Which of these steps are valid? Checking proposed lower bounds for the ²S energy of Fe¹⁷⁺

In Fe¹⁷⁺, N = 9 electrons move around a fixed nucleus of charge Z = 26. In atomic units their nonrelativistic Hamiltonian is H = Σ h_i + Σ 1/r_ij, with h = −½∇² − Z/r and the second sum over the 36 pairs. We bound E, the lowest energy with total spin S = 1/2, orbital angular momentum L = 0 and even parity, in the continuum and not just in a basis set. H conserves those and the z components of S and L, so we fix them all. States and levels of H always mean those of this sector. Working is shown rounded, but the final bounds have been verified in interval arithmetic from the exact integrals. Bounds on E are rounded outwards, and other bounds may be too. Some working uses unrounded values, so its last digits may not match, and a number printed as zero may only be small.

Shells and pairs
The levels of h are −Z²/2n², which is −338 for the K shell (1s) and −84.5 for the L shell (2s and 2p). Call everything orthogonal to them external, or X. There h ≥ −Z²/18 = −37.6. The lowest occupation of the shells is K²L⁷, with a one-electron energy of −(15/8)Z² = −1267.5. Its only ²S term comes from the configuration 1s² 2s 2p⁶. Call it Φ. Here are the hydrogenic pair states, with the mean number of pairs that Φ has in each.
pair | number | ⟨r₁₂⟩ | ⟨1/r₁₂⟩
1s² ¹S | 1 | 0.08413 | 16.25
1s2s ¹S | 1/2 | 0.2373 | 6.027
1s2s ³S | 3/2 | 0.2408 | 4.886
1s2p ¹P° | 3 | 0.1965 | 6.757
1s2p ³P° | 9 | 0.2070 | 5.869
2s² ¹S | 0 | 0.3256 | 3.910
2s2p ¹P° | 3/2 | 0.2587 | 4.977
2s2p ³P° | 9/2 | 0.3425 | 3.453
2p² ¹S | 1 | 0.2628 | 5.637
2p² ³P | 9 | 0.2776 | 4.266
2p² ¹D | 5 | 0.2717 | 4.814
The pairs 2s² ¹S and 2p² ¹S have the same symmetry. The element between them is 0.07260 for r₁₂.

The upper bound
Summed over the pairs, the repulsion is 16.25 + (1/2)·6.027 + (3/2)·4.886 + 3·6.757 + 9·5.869 + (3/2)·4.977 + (9/2)·3.453 + 5.637 + 9·4.266 + 5·4.814 = 190.8, so the hydrogenic state has the energy −1076.7. With Z − q in place of Z in its orbitals, it has −(15/8)(Z² − q²) + 7.338(Z − q). That is least at q = 1.96, and gives E ≤ −1083.8. Hydrogenic orbitals with the separate charges 25.6 for 1s, 23.9 for 2s and 22.3 for 2p, made orthogonal in order of n, give E ≤ −1088.1.

A valid lower bound to start from
Bazley's inequality says that 1/r₁₂ ≥ Π(Π r₁₂ Π)⁻¹Π for any projector Π on pair states. For each pair we may choose Π according to where the other electrons are, since that commutes with everything that acts on the pair. Take Π to project on the KK, KL or LL pair states, whichever makes the number of K electrons 2. The resulting Hamiltonian conserves the occupation of the shells. With two K electrons, each pair within the K and L shells keeps a repulsion of 1/⟨r₁₂⟩. The exception is 2s² ¹S with 2p² ¹S, whose 2 × 2 matrix has to be inverted. That gives them 3.273 and 4.055, with −0.9044 between them. All other pairs keep nothing.

Φ keeps a repulsion of 11.89 + (1/2)·4.214 + (3/2)·4.152 + 3·5.090 + 9·4.831 + (3/2)·3.865 + (9/2)·2.919 + 4.055 + 9·3.602 + 5·3.681 = 152.8, which gives an energy of −1114.7. Each other occupation that occurs in the sector has a floor under its energy.
occupation | one-electron energy ≥ | lowest term | repulsion kept | floor
K²L⁶X | −1220.6 | 1s² 2s² 2p⁴ ³P | 118.1 | −1102.4
K²L⁵X² | −1173.6 | 1s² 2s² 2p³ ⁴S° | 90.9 | −1082.7
Of the remaining occupations that symmetry doesn't rule out, K²L⁴X³ has the lowest floor, −1059.1.
So −1114.8 ≤ E ≤ −1088.1. Here, as exercises, are some proposals for other steps that a proof might take. We set them knowing the answers, and any of them may be wrong on purpose. An operator inequality has to hold in every state, so one test function can refute it, but only an argument can confirm it.

Proposal 1
Use Onsager's inequality, Σ 1/r_ij ≥ Σ (w∗σ)(r_i) − ½∫σ(w∗σ) − Nw(0)/2 for any charge σ, with w(r) = 1/r for r > 0.094, and (3 − r²/0.094²)/0.188 within.
Check: This w is at most 1/r. The argument also needs the w-energy of the electrons minus σ to be nonnegative, so the Fourier transform of w must be nonnegative. This w is the potential of a charged ball, with the transform (4π/k²)·3(sin u − u cos u)/u³, where u = 0.094k. That is negative at k = 64, so the argument is false.

Proposal 2
Sharpen Bazley's inequality for the KL and LL pairs of Φ, by letting a pair that leaves its shells attract with strength κ = 1.1. Those pairs now lose Δ = 33.6 of their repulsion, and the parts of ψ/r₁₂ that leave their shells have a total squared norm of σ² = 389. The Schur complement cuts the loss to 1/(1/Δ + κ/σ²) = 30.7. Since −1102.4 − κ is still high enough, E ≥ −1111.8.
Check: The inequality for each pair is right. But a state pays κ once for every pair whose removal leaves the same shells as removing one of those pairs from K²L⁷. The lowest floor after paying is that of K²L⁶X, which has eight such pairs, and falls to −1102.4 − 8·1.1 = −1111.2. That is still above the claim, so the result is valid, though its reason was incomplete.

Proposal 3
Give both ψ = 1s2p ³P° and the excited pair ψ′ = 1s3p ³P° some repulsion, with 1/r₁₂ ≥ 3.7|ψ⟩⟨ψ| + 1.8|ψ′⟩⟨ψ′|.
Check: The mean distances are 0.2070 and 0.4860, whose inverses are 4.83 and 2.06, so each term would be valid alone. But the two states have the same symmetry, and r₁₂ has an element of size 0.0635 between them. The sum is valid exactly if the 2 × 2 matrix of r₁₂ is at most diag(1/3.7, 1/1.8). The diagonal margins are 0.0633 and 0.0695, and their geometric mean, 0.0663, has to be at least that element. So the step is valid. The second coefficient could go up to 1.81.

Proposal 4
Carry our bound over to the same term of V¹⁴⁺ by scaling, which gives −1114.8·(23/26)² = −872.4.
Check: With lengths in units of 1/Z, H/Z² is a fixed one-electron operator plus 1/Z times the repulsion. So E/Z² can only fall as Z rises, and a lower bound on it carries over to smaller charges only. A trial state for V¹⁴⁺, with the charges 22.6 for 1s, 20.9 for 2s and 19.3 for 2p, made orthogonal in order of n, has the energy −834.6. So the step is valid, and leaves a window of 37.8.

Proposal 5
Turn a pair term into a one-electron term. If there are n 2p electrons, the number of pairs among them is at least 5.5n − 18.
Check: There are n(n − 1)/2 pairs. In Φ that is 15, against 15. Completing the square for any real n would need the constant 6²/2 = 18. But n is a whole number, and 5.5n − n(n − 1)/2 is then at most 18, which it reaches at n = 6. So the step is valid.

Proposal 6
Raise the floor under external d electrons. Count the d orbitals χ with radial part r² exp(−7.4r) along with the K and L shells. Then every d orbital orthogonal to all of these has ⟨h⟩ ≥ −21.1.
Check: χ has the weight 0.957 in 3d, at −37.6, and 0.036 in 4d, at −21.1. The combination of those two that is orthogonal to χ has ⟨h⟩ = −(0.036·37.6 + 0.957·21.1)/0.993 = −21.7. So the step is false. In the other direction, an orbital orthogonal to χ has a weight of at most 1 − 0.957 in 3d, and the rest is at −21.1 or above. So ⟨h⟩ ≥ −21.9 is valid.

Proposal 7
Use the screened 2p orbitals of charge 22.3, with projector p, in place of the hydrogenic ones. For l = 1, bound the one-electron operator by h ≥ −84.50p − 61(1 − p).
Check: In the screened orbital itself ⟨h⟩ = −82.79, so no harm shows there. But h couples it to other orbitals. Its squared overlap with the true 2p is [4·22.3·26/48.3²]⁵ = 0.9710. In the true orbital the left side is −84.50, and the right side is −84.50·0.9710 − 61·0.0290 = −83.82. So the step is false. To find a valid coefficient, note that h + 61 has one negative level with l = 1, and that the next level of h is −37.56. So the mean of its inverse in the screened orbital is at most G = −0.9710/23.50 + 0.0290/23.44 = −0.04008. Since that is negative, h + 61 ≥ p/G. Any coefficient of p up to −61 + 1/G = −85.95 is therefore valid.